Temple and Schur bounds for Cr₄Ni as a bow tie

Site 1 is Ni²⁺ (s = 1); sites 2, 3, 4, 5 are Cr³⁺ (s = 3/2). H = Σ J Sᵢ·Sⱼ over 6 bonds (model values, cm⁻¹):
J = 22 on 1–5
J = 20 on 1–2, 1–4
J = 18 on 1–3
J = 4 on 2–3, 4–5
Bound E(S), the lowest energy of total spin S, and find the ground state's spin.

Bounds are rounded outwards (lower ones down, upper ones up), and the squared elements w and the terms of Schur's sum are rounded up. Errors and differences come from the printed numbers.

With S(…) summing spins, H is H₀ = 4 S₂·S₃ + 4 S₄·S₅ + 20 S₁·S(2,3,4,5) plus V = −2 S₁·S₃ + 2 S₁·S₅. If S(2,3), S(4,5) and S(2,3,4,5) have spins a, b and c, H₀ has Kambe's levels ε = 2 a(a+1) + 2 b(b+1) − 10 c(c+1) + 10 S(S+1) − 50. Piece by piece,
  −2 S₁·S₃ ≥ −2×1×(3/2) = −3
  2 S₁·S₅ ≥ −2×1×(3/2 + 1) = −5
So V ≥ −3 − 5 = −8.

By Weyl, a sector's nth level is at least its nth ε − 8; ρ is this bound for n = 2. Its first Kambe state has ⟨H⟩ = η ≥ E, where each bond of V adds J × projection factors × the dot product of the groups it joins. V's squared elements w to other states follow from 6j symbols, and only nonzero ones are listed. Temple gives E ≥ η − Σw/(ρ − η) if η < ρ. The Schur complement gives E ≥ L if L < ρ and Σ w/(ε − 8 − L) ≤ η − L.

S = 5, 10 multiplets: (a, b, c) = (3, 3, 6) at ε = −122, (2, 3, 5) at −14, (3, 2, 5) at −14, (3, 3, 5) at −2, …
  η = −122 − 2×(1/4)×(−7) + 2×(1/4)×(−7) = −122, and ρ = −22.
  To (2, 3, 5) at −14: w = 2²×65/88 < 2.9546
  To (3, 2, 5) at −14: w = 2²×65/88 < 2.9546
  To (3, 3, 5) at −2: w = (−2 − 2)²×65/176 < 5.9091
  Temple: E ≥ −122 − 11.8183/100 ≥ −122.119.
  Schur: L = −122.1118 works, as 2.9546/100.1118 + 2.9546/100.1118 + 5.9091/112.1118 ≤ 0.02952 + 0.02952 + 0.05271 = 0.11175 ≤ 0.1118.

S = 4, 19 multiplets: (a, b, c) = (2, 3, 5) at ε = −114, (3, 2, 5) at −114, (3, 3, 5) at −102, (2, 2, 4) at −26, …
  η = −114 − 2×(1/5)×(−6) + 2×(3/10)×(−6) = −115.2. The lowest ε is degenerate, so Weyl's E ≥ −122 stands.

Diagonalization certifies −122.103965 ≤ E(5) ≤ −122.103964. Errors from that upper end, relative to η − E ≈ −122 + 122.103964 = 0.103964, with Schur and Ritz keeping the lowest Kambe states exactly:
  Weyl: ≥ −130 (7595%)
  Temple: ≥ −122.119 (14%)
  1 state: ≥ −122.1118 (7.5%), ≤ −122 (100%)
  3 states: ≥ −122.1075 (3.4%), ≤ −122.054 (48%)
  5 states: ≥ −122.103969 (<0.01%), ≤ −122.103880 (0.081%)
With the true second level, about −14.33, in place of ρ, Temple's formula would give −122 − 11.8183/107.67 ≈ −122.1098, an error of 5.6%.

For other spins Weyl gives E(3) ≥ −114 from (2, 2, 4), E(2) ≥ −102 from (1, 2, 3), E(1) ≥ −90 from (1, 1, 2), and no less for the rest. So S = 5 is lowest, by between −122 + 122.103964 = 0.103964 and −115.2 + 122.103965 = 6.903965 cm⁻¹.